A dodecomino in the magnetic field B = 2

· · · ■ ■ ·
· ■ ■ ■ ■ ■
■ ■ ■ ■ ■ ·

These unit squares have the origin at the picture's lower left corner. Bound the lowest eigenvalue λ₁ of the continuum (−i∇ − A)², with curl A = B and hard walls.

Bounds, including that on |A|, are rounded outwards (lower ones down, upper ones up). Percentages come from the printed bounds.

The flux is 2×12/2π = 3.82 quanta. Take A = B(0.1x − 0.6y + 0.3, 0.4x − 0.1y − 1.1).

hull corner | A/B | squared
(5, 3) | (−1, 0.6) | 1.36
(3, 3) | (−1.2, −0.2) | 1.48
(1, 2) | (−0.8, −0.9) | 1.45
(0, 1) | (−0.3, −1.2) | 1.53
(0, 0) | (0.3, −1.1) | 1.3
(5, 0) | (0.8, 0.9) | 1.45
(6, 1) | (0.3, 1.2) | 1.53
(6, 2) | (−0.3, 1.1) | 1.3

So |A| ≤ 1.24B, and by the triangle inequality no √λₙ moves faster than 1.24 per unit of B. If the bound so carried for level n exceeds Ritz value n − 1, Lehmann–Goerisch restores tight lower bounds below n. Each step thus spends at least one level. At B = 0, where Lehmann–Goerisch starts the chain from Liu's bound on a higher level, 2.4328 ≤ λ₁ ≤ 2.4331. Each row carries one bound to the next field, checks it against the Ritz value below it, and encloses λ₁ there.

at the old B | new B | carried bound | Ritz | λ₁
λ₂₈ ≥ 38.34 | 0.02 | (√38.34 − 0.0248)² ≥ 38.03 | λ₂₇ ≤ 37.15 | 2.432 to 2.434
λ₂₆ ≥ 36.34 | 0.1 | (√36.34 − 0.0992)² ≥ 35.15 | λ₂₅ ≤ 34.68 | 2.434 to 2.435
λ₂₅ ≥ 34.34 | 0.2 | (√34.34 − 0.124)² ≥ 32.90 | λ₂₄ ≤ 32.13 | 2.437 to 2.439
λ₂₃ ≥ 31.42 | 0.24 | (√31.42 − 0.0496)² ≥ 30.86 | λ₂₂ ≤ 30.27 | 2.440 to 2.441
λ₂₂ ≥ 30.05 | 0.28 | (√30.05 − 0.0496)² ≥ 29.50 | λ₂₁ ≤ 29.14 | 2.442 to 2.444
λ₂₁ ≥ 28.89 | 0.32 | (√28.89 − 0.0496)² ≥ 28.35 | λ₂₀ ≤ 27.97 | 2.446 to 2.447
λ₂₀ ≥ 27.80 | 0.44 | (√27.80 − 0.1488)² ≥ 26.25 | λ₁₉ ≤ 26.07 | 2.457 to 2.459
λ₁₈ ≥ 25.32 | 0.48 | (√25.32 − 0.0496)² ≥ 24.82 | λ₁₇ ≤ 24.43 | 2.462 to 2.463
λ₁₇ ≥ 24.30 | 0.54 | (√24.30 − 0.0744)² ≥ 23.57 | λ₁₆ ≤ 23.24 | 2.470 to 2.471
λ₁₆ ≥ 23.12 | 0.64 | (√23.12 − 0.124)² ≥ 21.94 | λ₁₅ ≤ 21.70 | 2.485 to 2.486
λ₁₅ ≥ 21.56 | 0.72 | (√21.56 − 0.0992)² ≥ 20.64 | λ₁₄ ≤ 20.44 | 2.499 to 2.500
λ₁₄ ≥ 20.39 | 0.8 | (√20.39 − 0.0992)² ≥ 19.50 | λ₁₃ ≤ 19.34 | 2.515 to 2.516
λ₁₃ ≥ 19.25 | 0.94 | (√19.25 − 0.1736)² ≥ 17.75 | λ₁₂ ≤ 17.52 | 2.546 to 2.547
λ₁₂ ≥ 17.48 | 1.02 | (√17.48 − 0.0992)² ≥ 16.66 | λ₁₁ ≤ 16.52 | 2.566 to 2.567
λ₁₁ ≥ 16.47 | 1.18 | (√16.47 − 0.1984)² ≥ 14.89 | λ₁₀ ≤ 14.71 | 2.611 to 2.612
λ₁₀ ≥ 14.64 | 1.26 | (√14.64 − 0.0992)² ≥ 13.89 | λ₉ ≤ 13.80 | 2.635 to 2.637
λ₈ ≥ 13.39 | 1.46 | (√13.39 − 0.248)² ≥ 11.63 | λ₇ ≤ 11.51 | 2.704 to 2.705
λ₇ ≥ 11.45 | 1.56 | (√11.45 − 0.124)² ≥ 10.62 | λ₆ ≤ 10.55 | 2.742 to 2.743
λ₆ ≥ 10.45 | 1.68 | (√10.45 − 0.1488)² ≥ 9.510 | λ₅ ≤ 9.345 | 2.790 to 2.791
λ₅ ≥ 9.277 | 1.88 | (√9.277 − 0.248)² ≥ 7.827 | λ₄ ≤ 7.716 | 2.878 to 2.879
λ₄ ≥ 7.682 | 2 | (√7.682 − 0.1488)² ≥ 6.879 | λ₃ ≤ 5.687 | 2.93480 to 2.93518

After 21 steps with 1716 quintic functions (13 s), 2.93480 ≤ λ₁ ≤ 2.93518, a width of 0.076% of the magnetic shift, which is about 2.93518 − 2.4328 = 0.50238. Also 4.122 ≤ λ₂ ≤ 4.123 and 5.683 ≤ λ₃ ≤ 5.687. The Landau bound λ₁ ≥ B reaches 68% of λ₁, and the diamagnetic bound, which is the field-free 2.4328, reaches 83%. Uncertified, the field-free state has the position covariance C ≈ [0.506, 0.107; 0.107, 0.249], so its shift B² det C/tr C ≈ 0.607 in the best linear gauge is 1.21 times the true one.